The Neumann gap of a polyomino of 20 squares

· A B · · · ·
· C D E F G H
I J K L M N O
P Q R S · · ·
· · · T · · ·

With ∂ψ/∂n = 0 on the boundary of these 20 unit squares, the continuum −∇² has λ₁ = 0. Bound λ₂. Where does the comparison with a graph lose?

Bounds are rounded outwards (lower ones down, upper ones up). Widths come from the printed bounds.

Let m be the mean of ψ on a square. Over adjacent pairs, Σ(m − m′)² ≤ ∫|∇ψ|², and the variance within the squares is at most ∫|∇ψ|²/π². Adding the variances between and within them gives 1/λ₂ ≤ 1/a + 1/π², where a is the gap of the squares' graph Laplacian.

Dropping AC, CJ, EL, FM, GN, HO, PQ, QR and RS leaves a tree. Join every pair of squares by its path. By Cauchy–Schwarz, 20/a is at most the largest total length of the paths through one link.

link | smaller side | sizes | each side's summed distances to it | total length
DK | ABCDEFGH | 8, 12 | 14, 24 | 8×12 + 12×14 + 8×24 = 456
KL | LMNOST | 6, 14 | 9, 31 | 6×14 + 14×9 + 6×31 = 396
DE | EFGH | 4, 16 | 6, 40 | 4×16 + 16×6 + 4×40 = 320
JK | IJPQ | 4, 16 | 4, 38 | 4×16 + 16×4 + 4×38 = 280
EF | FGH | 3, 17 | 3, 56 | 3×17 + 17×3 + 3×56 = 270
LM | MNO | 3, 17 | 3, 48 | 3×17 + 17×3 + 3×48 = 246
FG | GH | 2, 18 | 1, 73 | 2×18 + 18×1 + 2×73 = 200
MN | NO | 2, 18 | 1, 65 | 2×18 + 18×1 + 2×65 = 184
IJ | IP | 2, 18 | 1, 55 | 2×18 + 18×1 + 2×55 = 164
LS | ST | 2, 18 | 1, 51 | 2×18 + 18×1 + 2×51 = 156
BD | AB | 2, 18 | 1, 47 | 2×18 + 18×1 + 2×47 = 148
GH | H | 1, 19 | 0, 91 | 19 + 91 = 110
NO | O | 1, 19 | 0, 83 | 19 + 83 = 102
IP | P | 1, 19 | 0, 73 | 19 + 73 = 92
ST | T | 1, 19 | 0, 69 | 19 + 69 = 88
AB | A | 1, 19 | 0, 65 | 19 + 65 = 84
JQ | Q | 1, 19 | 0, 57 | 19 + 57 = 76
CD | C | 1, 19 | 0, 49 | 19 + 49 = 68
KR | R | 1, 19 | 0, 45 | 19 + 45 = 64

So a ≥ 5/114 and λ₂ ≥ 0.0436. The full Laplacian has the diagonal (2, 2, 3, 4, 3, 3, 3, 2, 2, 4, 4, 4, 3, 3, 2, 2, 3, 3, 3, 1). With 0.184 taken off it, the pivots are 1.82, 1.27, 2.03, 2.01, 2.32, 2.38, 2.40, 1.40, 1.82, 2.46, 2.34, 2.47, 1.58, 1.18, −0.685, 1.12, 0.883, 0.545, 1.31, 0.050. Only O's is negative, so a > 0.184 and λ₂ ≥ 0.180. From above, try a bilinear ψ with these corner values:

  ·  −9  −8  −7   ·   ·   ·   ·
  ·  −9  −8  −4   5  13  19  21
−12 −10  −8  −3   5  13  19  21
−12 −11  −8  −4   2  13  19  21
−12 −11  −8  −4  −4   ·   ·   ·
  ·   ·   ·  −5  −5   ·   ·   ·

Summed from A to T, ∫|∇ψ|² = (6 + 60 + 16 + 124 + 436 + 384 + 216 + 24 + 16 + 40 + 124 + 322 + 564 + 216 + 24 + 6 + 54 + 96 + 144 + 6)/6 = 1439/3, ∫ψ² = (2604 + 1668 + 2764 + 1252 + 238 + 3108 + 9324 + 14412 + 4564 + 3100 + 1252 + 160 + 2730 + 9324 + 14412 + 4764 + 3276 + 1344 + 288 + 732)/36 = 20329/9 and ∫ψ = 0. Without its mean, ψ gives λ₂ ≤ 0.213. On triangles of diameter h, Crouzeix–Raviart elements with Liu's correction, and conforming linear ones, give these lower and upper bounds:

h | edges | lower | upper | width/upper | time
1 | 132 | 0.191 | 0.212 | 9.9% | 10 ms
1/2 | 504 | 0.1971 | 0.2051 | 3.9% | 20 ms
1/4 | 1968 | 0.1994 | 0.2025 | 1.5% | 40 ms
1/8 | 7776 | 0.2003 | 0.2016 | 0.64% | 0.3 s (also bounding λ₃ to λ₆)

Test each step on an accurate normalized trial state, of energy 0.2009 (uncertified). Its Σ(m − m′)² is 0.184, which is 92% of that energy. Its means carry 98.4% of the norm, and their Rayleigh quotient on the graph is 0.187, against a ≈ 0.185. The largest jumps in m are 0.17 at LM, 0.17 at EF, 0.15 at MN and 0.14 at FG.